The one-dimensional soft-Coulomb model of He₂

Four electrons on a continuous line repel by w(r) = 1/√(r² + 1), in atomic units. Fixed nuclei of charges 2 and 2 at x = −3 and 3 attract each with v(x) = −2/√((x + 3)² + 1) − 2/√((x − 3)² + 1). E is the lowest singlet, and E′ the second singlet. Nuclear repulsion is not included.

Bounds, including those on v, orbital energies and Onsager's cost, are rounded outwards (lower ones down, upper ones up). Gaps and the percentage recovered come from the printed numbers.

Cutting the line at ±22 with Neumann conditions can only lower E, and v ≥ −0.186 outside. With one, two, three or four electrons out there, their repulsion dropped and the rest bounded as below, the energy is at least −4.402 − 0.186 = −4.588, −3.468 − 2 × 0.186 = −3.840, −1.828 − 3 × 0.186 = −2.386 or −4 × 0.186 = −0.744. So a lower bound for |x| < 22 holds on the whole line, up to −4.588.

At the nuclei, v(3) = −2/√37 − 2 = −2.329. Inside the cuts, orbitals 1 to 6 have energies of at least −1.828, −1.817, −1.223, −1.056, −0.810, −0.626. Dropping w gives E ≥ −2 × 1.828 − 2 × 1.817 = −7.290.

Onsager: w is positive definite, so the four electrons with countercharges 1.5 and 1.5 at −3 and 3 have energy ≥ 0, self-terms included. In place of their repulsion, v becomes −0.5/√((x + 3)² + 1) − 0.5/√((x − 3)² + 1), at a cost of ½(4 + 1.5² + 1.5²)w(0) + 2.25w(6) ≤ 4.620. The new levels inside the cuts give E ≥ −2 × 0.404 − 2 × 0.357 − 4.620 = −6.142, recovering 53% of w's effect (about 2.16).

A preliminary trial state gives E ≤ −5.12. Bazley's inequality w ≥ P[P(w + c)⁻¹P]⁻¹P − c holds for any projection P and shift c > 0. If P keeps the orbital products with energy under the cutoff −5.12 + 6c, all others stay at or above −5.12, and a finite matrix gives the bound. Projected singly, the pairs in the orbitals (1,1,2,2), even or odd under exchange, would trade means for harmonic means:
pair | number | ⟨w⟩ | 1/⟨1/(w + 0.1)⟩ − 0.1
(1,1) even | 1 | 0.464 | 0.309
(1,2) odd | 3 | 0.466 − 0.287 ≈ 0.179 | 0.173
(1,2) even | 1 | 0.466 + 0.287 ≈ 0.753 | 0.694
(2,2) even | 1 | 0.469 | 0.305
First order is about −7.290 + 0.464 + 3 × 0.179 + 0.753 + 0.469 ≈ −5.067. The cutoff −4.52 keeps 274 singlets and gives −5.143. The best trial state's main configurations in the first eight orbitals have these uncertified weights.
orbitals | energy | in that matrix's lowest state | in the best trial state
(1,1,2,2) | −2 × 1.828 − 2 × 1.817 = −7.290 | 0.9357 | 0.9298
(1,2,2,5) | −1.828 − 2 × 1.817 − 0.810 = −6.272 | 0.0197 | 0.0214
(1,1,2,4) | −2 × 1.828 − 1.817 − 1.056 = −6.529 | 0.0158 | 0.0159
(1,1,2,6) | −2 × 1.828 − 1.817 − 0.626 = −6.099 | 0.0082 | 0.0093
(1,2,3,4) | −1.828 − 1.817 − 1.223 − 1.056 = −5.924 | 0.0044 | 0.0050
(1,2,2,3) | −1.828 − 2 × 1.817 − 1.223 = −6.685 | 0.0048 | 0.0042
(2,2,3,3) | −2 × 1.817 − 2 × 1.223 = −6.080 | 0.0017 | 0.0019
all others | – | 0.0097 | 0.0125

Rayleigh–Ritz with walls at ±22 gives upper bounds, and gaps are relative to w's effect, 2.16.
c | cutoff | Neumann states | lower | upper | gap | time
0.1 | −4.52 | 274 | −5.143 | −5.128 | 0.69% | 0.15 s
0.2 | −3.92 | 755 | −5.1372 | −5.1295 | 0.36% | 0.45 s
So −5.1372 ≤ E ≤ −5.1295. The trial state has ⟨Σw⟩ ≈ 2.08 and largest natural occupations 1.983, 1.982, 0.017, 0.016, with 2.00 and 2.00 electrons nearest to x = −3 and 3.

The same method encloses the other state.
state | bound without w (inside the cuts) | main orbitals and weight | lower | upper | minus E
second singlet | −6.696 | (1,1,2,3), 47% | −4.6077 | −4.6024 | [0.5218, 0.5348]

Moving the two nuclei gives:
distance | nuclear repulsion | that plus E | E′ − E
5 | 4w(5) = 0.7845 | [−4.4772, −4.4676] | [0.5091, 0.5283]
5.5 | 4w(5.5) = 0.7155 | [−4.4800, −4.4700] | [0.5144, 0.5345]
6 | 4w(6) = 0.657596 | [−4.4797, −4.4719] | [0.5218, 0.5348]
6.5 | 4w(6.5) = 0.6082 | [−4.483, −4.472] | [0.515, 0.543]
7.5 | 4w(7.5) = 0.5287 | [−4.485, −4.473] | [0.516, 0.545]